Free energy of the Blume–Capel model on the dice lattice

The infinite dice lattice has sites A, B and C in each cell (x,y). The bonds are A–B, A–B(−1,0), A–B(0,−1), B–C, B–C(−1,0), B–C(0,−1) and their translates, where a bare letter means cell 0. Each site has a spin σ = +1, 0 or −1. The Boltzmann weight has a factor 2^(σᵢσⱼ) for each bond and (1/3)^(σᵢ²) for each site. Z sums these weights on a box of N sites with free boundaries. Bound p = lim (ln Z)/N, which is −βf per site.

Bounds are rounded outwards (lower ones down, upper ones up). Gaps and percentages come from the printed numbers.

Give the states +, 0, − independent probabilities (13/21, 5/14, 1/42) on A and C; (58/73, 29/146, 1/146) on B. By Gibbs–Bogoliubov, p is at least any state's entropy plus its mean log weight, here 0.6817 + 0.9377 ln 2 + 0.6957 ln(1/3), so p ≥ 0.5673.

Order the sites by y, then x, then letter, and write the weight as a product of one factor W per site, which depends on that site and on a few earlier ones, its shield. Summing over the last site turns its W into a number R(shield), and so on backwards, so each site multiplies Z by between min R and max R. Moving a positive factor from some sites in one W to their translates in another leaves p unchanged, and can make R more even. Each site is numbered 0, and its shield 1, 2, … is the first k of its list, but always includes those before the semicolon, with which it interacts.
A: B(−1,0), B(0,−1); C(−1,0), C(0,−1), B(1,−1), C(1,−1), B(2,−1)
B: A, C(−1,0), C(0,−1); B(1,−1), C(1,−1), B(2,−1), B(−1,0)
C: B; C(1,−1), B(2,−1), B(1,−1), C(2,−1), C(−1,0), B(3,−1)
Shield states are listed up to reversing all spins.

With nothing moved, only the sites that interact with site 0 matter.
A: W = 2^(σ₀σ₁ + σ₀σ₂) · (1/3)^(σ₀²), so R(++) = 4/3 + 1 + 1/12 = 29/12, R(+0) = R(0+) = 2/3 + 1 + 1/6 = 11/6, R(+−) = R(00) = 2×1/3 + 1 = 5/3.
B: W = 2^(σ₀σ₁ + σ₀σ₂ + σ₀σ₃) · (1/3)^(σ₀²), so R(+++) = 8/3 + 1 + 1/24 = 89/24, R(++0) = R(+0+) = R(0++) = 4/3 + 1 + 1/12 = 29/12, R(+0−) = R(+−0) = R(0+−) = R(000) = 2×1/3 + 1 = 5/3, and otherwise R = 11/6.
C: W = 2^(σ₀σ₁) · (1/3)^(σ₀²), so R(+) = 2/3 + 1 + 1/6 = 11/6, R(0) = 2×1/3 + 1 = 5/3.
Hence 5/3 × 5/3 × 5/3 ≤ e^(3p) ≤ 29/12 × 89/24 × 11/6, and 0.510 ≤ p ≤ 0.934.

At k = 1, move factors from 1 of B to 0 of A; 2 of B to 0 of C and 3 of B to 0 of C.
A: W = 2^(σ₀σ₁ + σ₀σ₂) · (1/3)^(σ₀²) · (8/7)^(σ₀²), so R(++) = 32/21 + 1 + 2/21 = 55/21, R(+0) = R(0+) = 16/21 + 1 + 4/21 = 41/21, R(+−) = R(00) = 2×8/21 + 1 = 37/21.
B: W = 2^(σ₀σ₁ + σ₀σ₂ + σ₀σ₃) · (1/3)^(σ₀²) · (7/8)^(σ₁² + σ₂² + σ₃²), so R(+++) = 1.786 + 0.670 + 0.028 = 2.484, R(++0) = R(+0+) = R(0++) = 1.0208 + 0.7656 + 0.0638 ≈ 1.850, R(++−) = R(+−+) = R(+−−) = 0.4466 + 0.6699 + 0.1117 ≈ 1.228, R(+00) = R(0+0) = R(00+) = 0.583 + 0.875 + 0.146 = 1.604, R(+0−) = R(+−0) = R(0+−) = 2×0.255 + 0.766 = 1.276, R(000) = 2×0.3333 + 1 ≈ 1.667.
C: W = 2^(σ₀σ₁) · (1/3)^(σ₀²) · (8/7)^(2σ₀²), so R(+) = 128/147 + 1 + 32/147 = 307/147, R(0) = 2×64/147 + 1 = 275/147.
Hence, rounding outwards, 37/21 × 1.228 × 275/147 ≤ e^(3p) ≤ 55/21 × 2.485 × 307/147, and 0.466 ≤ p ≤ 0.870.

At k = 4, move factors from 1 of C to 0 of B; 1,2 of A to 0,4 of B; 1,3 of A to 1,0 of C; 1,2 of B to 0,3 of A; 1,3 of B to 0,4 of A and 2,3 of B to 0,2 of C.
A: W = 2^(σ₀σ₁ + σ₀σ₂) · (1/3)^(σ₀²) · (5/6)^(−σ₀σ₃ − σ₀σ₄ + σ₁σ₂) · (9/10)^(σ₁σ₃). The 41 sums run from R(+0+−) = 0.600 + 0.900 + 0.150 = 1.650 to R(+−−−) = 0.309 + 1.333 + 0.640 = 2.282.
B: W = 2^(σ₀σ₁ + σ₀σ₂ + σ₀σ₃) · (1/3)^(σ₀²) · (13/12)^(σ₀²) · (6/5)^(σ₀σ₄ − σ₁σ₂ − σ₁σ₃ − σ₂σ₃). The 41 sums run from R(0000) = 2×0.361 + 1 = 1.722 to R(++++) = 2.006 + 0.579 + 0.022 = 2.607.
C: W = 2^(σ₀σ₁) · (1/3)^(σ₀²) · (12/13)^(σ₁²) · (10/9)^(σ₀σ₁) · (6/5)^(σ₀σ₂). The 41 sums run from R(+−++) = 0.570 + 0.923 + 0.166 = 1.659 to R(++++) = 0.821 + 0.923 + 0.115 = 1.859.
Hence, rounding outwards, 1.650 × 1.722 × 1.659 ≤ e^(3p) ≤ 2.282 × 2.607 × 1.859, and 0.516 ≤ p ≤ 0.802.

Next, arbitrary moved factors are optimized for each side separately, the lower one by a local search. The upper bound is then the Markov entropy decomposition, which replaces the entropy per site by that of a site given its shield. Gaps are relative to Δ = p − 0.3662, the gain over uniformly random states, which is 0.259 at the midpoint of the best bounds.
k | shield states | p ≥ | p ≤ | gap/Δ | time
1 | 21 | 0.583 | 0.751 | 65% | 0.1 s
2 | 24 | 0.584 | 0.711 | 49% | 0.2 s
3 | 42 | 0.587 | 0.700 | 44% | 0.2 s
4 | 123 | 0.599 | 0.659 | 23% | 0.3 s
5 | 366 | 0.603 | 0.646 | 17% | 0.6 s
6 | 1,095 | 0.611 | 0.639 | 11% | 4 s
7 | 3,282 | 0.614 | 0.637 | 8.9% | 25 s

Adding C(0,−1) for A, B(1,−1) for B and B(1,−1) for C at k = 4 divides the gap by 1.9, while adding C(−1,0) for A and B(2,−1) for C at k = 3 removes 11% of it. The Bethe approximation, 0.6107, lies 1.3% of Δ below the best lower bound. At k = 5, the upper bound is 0.934 with nothing moved, 0.751 with one-site factors, 0.653 with pairs and 0.646 with triples, as with all factors.

The local distribution that attains the k = 7 upper bound has, uncertified, ⟨σᵢσⱼ⟩ = 0.311 and ⟨σᵢ²⟩ = 0.590, against 0.469 and 0.696 in the product state. With the weight (1/3)^(σᵢ²) changed to w^(σᵢ²), the bounds on p are these.
w | product state ≥ | k = 5 ≥ | k = 5 ≤
1/8 | 0.223 | 0.2459 | 0.2483
1/5 | 0.336 | 0.383 | 0.395
1/4 | 0.405 | 0.470 | 0.491
1/3 | 0.567 | 0.603 | 0.646
2/5 | 0.700 | 0.710 | 0.762
1/2 | 0.877 | 0.885 | 0.922
2/3 | 1.121 | 1.126 | 1.150